Mean inverse distances in the exact ground state of masses 5, 1 and ∞ and charges −1, −1 and 2

In the 3D continuum (ħ = 1), three particles with masses 5, 1 and ∞ and charges −1, −1 and 2 have
H = p₁²/10 + p₂²/2 + 1/r₁₂ − 2/r₁₃ − 2/r₂₃.
E is the bottom of the spectrum, with particle 3 fixed. Bound ⟨1/r₁₂⟩ and ⟨1/r₂₃⟩ in the ground state.

Final and intermediate bounds are rounded outwards (lower ones down, upper ones up), with their coefficients rounded in the safe direction. Percentages come from the printed numbers.

1. A trial state. Any state's mean energy bounds E from above. Put r₁₂ = x + y, r₁₃ = x + z, r₂₃ = y + z, with volume r₁₂r₁₃r₂₃ dx dy dz. For the weight exp(−αx − βy − γz), let Π = αβγ. In units of 1/Π³, the overlap (the integral of 1) is 2(α + β + γ)(αβ + αγ + βγ) − 4Π, and the integral of 1/r₁₂ is 2α²β² + (α + β + γ)Π. By parts, ψ = e^(−F) has ⟨p²⟩ = ⟨∇²F⟩/2. Take ψ = exp(−9r₁₃/2 − r₂₃/2).
ψ² has (α, β, γ) = (9, 1, 10), Π = 90 and overlap 2·20·109 − 4·90 = 4000. 1/r₁₂ gives 2·9² + 1800 = 1962, 1/r₁₃ gives 2·90² + 1800 = 18000 and 1/r₂₃ gives 2·10² + 1800 = 2000.
Then p₁² gives (9/2)·18000 = 81000 and p₂² gives (1/2)·2000 = 1000. The kinetic energy is 0.1·81000 + (1/2)·1000 = 8600 and the net attraction is −1962 + 2·18000 + 2·2000 = 38038.
Multiplying the exponents by λ gives ⟨H⟩ ≤ 2.15λ² − 9.5095λ. At λ ≈ 2.212, E ≤ −9.5095²/(4·2.15) ≤ −10.515. That's below the threshold −10, so a ground state exists.

2. Bazley's bound. Without 1/r₁₂ the ground state is exp(−10r₁₃ − 2r₂₃), at −10 − 2 = −12, and the next level is 3/2 higher. The bare ground state has ⟨r₁₂⟩ = 3/20 + 3/4 − (3·10² + 7·10·2 + 3·2²)/(2·12³) ≤ 0.7693, so by Cauchy–Schwarz 1/r₁₂ is at least 1/0.7693 times its projector. That lifts this one state and leaves the next level where it is.
E ≥ −12 + min(1/0.7693, 3/2) ≥ −10.701.

3. Varying the repulsion. The ground state is a trial state for H + s/r₁₂, so a lower bound L on that gives s⟨1/r₁₂⟩ ≥ L + 10.515.
s = −1: L = −12, so ⟨1/r₁₂⟩ ≤ 1.49.
s = −0.5: L = −12 + min((1/2)/0.7693, 3/2) ≥ −11.351, so ⟨1/r₁₂⟩ ≤ 1.68.
s = 0.1: L = −12 + min(1.1/0.7693, 3/2) ≥ −10.571, so ⟨1/r₁₂⟩ ≥ −0.56.
s = 0.7: L = −12 + min(1.7/0.7693, 3/2) = −10.5, so ⟨1/r₁₂⟩ ≥ 0.0214.

4. Varying particle 2's attraction. The same works for H + s/r₂₃. For 1s exponents a and b, ⟨r₁₂⟩ = 3/(2a) + 3/(2b) − (3a² + 7ab + 3b²)/(2(a + b)³).
s = −1: the exponent becomes 3 and ⟨r₁₂⟩ ≤ 0.5278; L = −10 − 3²/2 + min(1/0.5278, 3.375) ≥ −12.606, so ⟨1/r₂₃⟩ ≤ 2.10.
s = −0.6: the exponent becomes 2.6 and ⟨r₁₂⟩ ≤ 0.6014; L = −10 − 2.6²/2 + min(1/0.6014, 2.535) ≥ −11.718, so ⟨1/r₂₃⟩ ≤ 2.01.
s = 0.6: the exponent becomes 1.4 and ⟨r₁₂⟩ ≤ 1.086; L = −10 − 1.4²/2 + min(1/1.086, 0.735) = −10.245, so ⟨1/r₂₃⟩ ≥ 0.45.

5. The virial theorem. The kinetic energy is T = −E ≥ 10.515, and dilating the bare bound −12 limits the attraction to 2√(12T). The repulsion is the attraction less 2T, and that limit falls for T > 3, so ⟨1/r₁₂⟩ ≤ 2(√(12·10.515) − 10.515) ≤ 1.44.

Result: 0.0214 ≤ ⟨1/r₁₂⟩ ≤ 1.44 and 0.45 ≤ ⟨1/r₂₃⟩ ≤ 2.01. The trial state has 1.08 and 1.11, and the widths are 131% and 141% of those, against 1.8% for the energy. A large basis gives 1.03 and 1.06 (uncertified).

Second case. Three particles with masses 5, 1 and ∞ and charges −1/2, −1 and 2 have
H = p₁²/10 + p₂²/2 + 1/(2r₁₂) − 1/r₁₃ − 2/r₂₃.

1. A trial state. Take ψ = exp(r₁₂/2 − 6r₁₃ − 5r₂₃/2).
ψ² has (α, β, γ) = (11, 4, 17), Π = 748 and overlap 2·32·299 − 4·748 = 16144. 1/r₁₂ gives 2·44² + 23936 = 27808, 1/r₁₃ gives 2·187² + 23936 = 93874 and 1/r₂₃ gives 2·68² + 23936 = 33184.
Then p₁² gives −(1/2)·27808 + 6·93874 = 549340 and p₂² gives −(1/2)·27808 + (5/2)·33184 = 69056. The kinetic energy is 0.1·549340 + (1/2)·69056 = 89462 and the net attraction is −(1/2)·27808 + 93874 + 2·33184 = 146338.
Multiplying the exponents by λ gives ⟨H⟩ ≤ 5.54151λ² − 9.06454λ. At λ ≈ 0.8179, E ≤ −9.06454²/(4·5.54151) ≤ −3.7068. That's below the threshold −5/2, so a ground state exists.

2. Bazley's bound. Without 1/(2r₁₂) the ground state is exp(−5r₁₃ − 2r₂₃), at −5/2 − 2 = −9/2, and the next level is 3/2 higher. The bare ground state has ⟨r₁₂⟩ = 3/10 + 3/4 − (3·5² + 7·5·2 + 3·2²)/(2·7³) ≤ 0.8212, so by Cauchy–Schwarz 1/(2r₁₂) is at least (1/2)/0.8212 times its projector.
E ≥ −9/2 + min((1/2)/0.8212, 3/2) ≥ −3.8912.

3. Varying the repulsion. The ground state is a trial state for H + s/r₁₂, so a lower bound L on that gives s⟨1/r₁₂⟩ ≥ L + 3.7068.
s = −0.5: L = −9/2 = −4.5, so ⟨1/r₁₂⟩ ≤ 1.59.
s = −0.25: L = −9/2 + min((1/4)/0.8212, 3/2) ≥ −4.1956, so ⟨1/r₁₂⟩ ≤ 1.96.
s = 0.35: L = −9/2 + min(0.85/0.8212, 3/2) ≥ −3.4650, so ⟨1/r₁₂⟩ ≥ 0.690.
s = 0.7: L = −9/2 + min(1.2/0.8212, 3/2) ≥ −3.0388, so ⟨1/r₁₂⟩ ≥ 0.954.
s = 1.3: L = −9/2 + min(1.8/0.8212, 3/2) = −3, so ⟨1/r₁₂⟩ ≥ 0.543.

4. Varying particle 2's attraction. The same works for H + s/r₂₃.
s = −1: the exponent becomes 3 and ⟨r₁₂⟩ ≤ 0.5979; L = −5/2 − 3²/2 + min((1/2)/0.5979, 1.875) ≥ −6.1638, so ⟨1/r₂₃⟩ ≤ 2.46.
s = −0.6: the exponent becomes 2.6 and ⟨r₁₂⟩ ≤ 0.6648; L = −5/2 − 2.6²/2 + min((1/2)/0.6648, 1.875) ≥ −5.1279, so ⟨1/r₂₃⟩ ≤ 2.37.
s = 0.6: the exponent becomes 1.4 and ⟨r₁₂⟩ ≤ 1.124; L = −5/2 − 1.4²/2 + min((1/2)/1.124, 0.735) ≥ −3.0352, so ⟨1/r₂₃⟩ ≥ 1.11.

5. The virial theorem. The kinetic energy is T = −E ≥ 3.7068, and dilating the bare bound −9/2 limits the attraction to 2√((9/2)T). The repulsion is the attraction less 2T, and that limit falls for T > 9/8, so ⟨1/r₁₂⟩ ≤ 2(√((9/2)·3.7068) − 3.7068)/(1/2) ≤ 1.51.

Result: 0.954 ≤ ⟨1/r₁₂⟩ ≤ 1.51 and 1.11 ≤ ⟨1/r₂₃⟩ ≤ 2.37. The trial state has 1.41 and 1.68, and the widths are 39.4% and 75.0% of those, against 5.0% for the energy. A large basis gives 1.41 and 1.64 (uncertified).

Third case. Three particles with masses 5, 1 and ∞ and charges −3/4, −1 and 2 have
H = p₁²/10 + p₂²/2 + 3/(4r₁₂) − 3/(2r₁₃) − 2/r₂₃.

1. A trial state. Take ψ = exp(−3r₁₃ − r₂₃/2).
ψ² has (α, β, γ) = (6, 1, 7), Π = 42 and overlap 2·14·55 − 4·42 = 1372. 1/r₁₂ gives 2·6² + 588 = 660, 1/r₁₃ gives 2·42² + 588 = 4116 and 1/r₂₃ gives 2·7² + 588 = 686.
Then p₁² gives 3·4116 = 12348 and p₂² gives (1/2)·686 = 343. The kinetic energy is 0.1·12348 + (1/2)·343 = 1406.3 and the net attraction is −(3/4)·660 + (3/2)·4116 + 2·686 = 7051.
Multiplying the exponents by λ gives ⟨H⟩ ≤ 1.025λ² − 5.1392λ. At λ ≈ 2.507, E ≤ −5.1392²/(4·1.025) ≤ −6.441. That's below the threshold −45/8, so a ground state exists.

2. Bazley's bound. Without 3/(4r₁₂) the ground state is exp(−15r₁₃/2 − 2r₂₃), at −45/8 − 2 = −61/8, and the next level is 3/2 higher. The bare ground state has ⟨r₁₂⟩ = 3/15 + 3/4 − (3·(15/2)² + 7·(15/2)·2 + 3·2²)/(2·(19/2)³) ≤ 0.7834, so by Cauchy–Schwarz 3/(4r₁₂) is at least (3/4)/0.7834 times its projector.
E ≥ −61/8 + min((3/4)/0.7834, 3/2) ≥ −6.668.

3. Varying the repulsion. The ground state is a trial state for H + s/r₁₂, so a lower bound L on that gives s⟨1/r₁₂⟩ ≥ L + 6.441.
s = −0.75: L = −61/8 = −7.625, so ⟨1/r₁₂⟩ ≤ 1.58.
s = −0.375: L = −61/8 + min((3/8)/0.7834, 3/2) ≥ −7.147, so ⟨1/r₁₂⟩ ≤ 1.89.
s = 0.18: L = −61/8 + min(0.93/0.7834, 3/2) ≥ −6.438, so ⟨1/r₁₂⟩ ≥ 0.0166.
s = 0.35: L = −61/8 + min(1.1/0.7834, 3/2) ≥ −6.221, so ⟨1/r₁₂⟩ ≥ 0.628.
s = 0.95: L = −61/8 + min(1.7/0.7834, 3/2) = −6.125, so ⟨1/r₁₂⟩ ≥ 0.332.

4. Varying particle 2's attraction. The same works for H + s/r₂₃.
s = −1: the exponent becomes 3 and ⟨r₁₂⟩ ≤ 0.5475; L = −45/8 − 3²/2 + min((3/4)/0.5475, 3.375) ≥ −8.756, so ⟨1/r₂₃⟩ ≤ 2.32.
s = −0.7: the exponent becomes 2.7 and ⟨r₁₂⟩ ≤ 0.5990; L = −45/8 − 2.7²/2 + min((3/4)/0.5990, 2.73375) ≥ −8.018, so ⟨1/r₂₃⟩ ≤ 2.26.
s = 0.7: the exponent becomes 1.3 and ⟨r₁₂⟩ ≤ 1.177; L = −45/8 − 1.3²/2 + min((3/4)/1.177, 0.63375) ≥ −5.837, so ⟨1/r₂₃⟩ ≥ 0.862.

5. The virial theorem. The kinetic energy is T = −E ≥ 6.441, and dilating the bare bound −61/8 limits the attraction to 2√((61/8)T). The repulsion is the attraction less 2T, and that limit falls for T > 61/32, so ⟨1/r₁₂⟩ ≤ 2(√((61/8)·6.441) − 6.441)/(3/4) ≤ 1.52.

Result: 0.628 ≤ ⟨1/r₁₂⟩ ≤ 1.52 and 0.862 ≤ ⟨1/r₂₃⟩ ≤ 2.26. The trial state has 1.21 and 1.25, and the widths are 73.7% and 112% of those, against 3.5% for the energy. A large basis gives 1.26 and 1.35 (uncertified).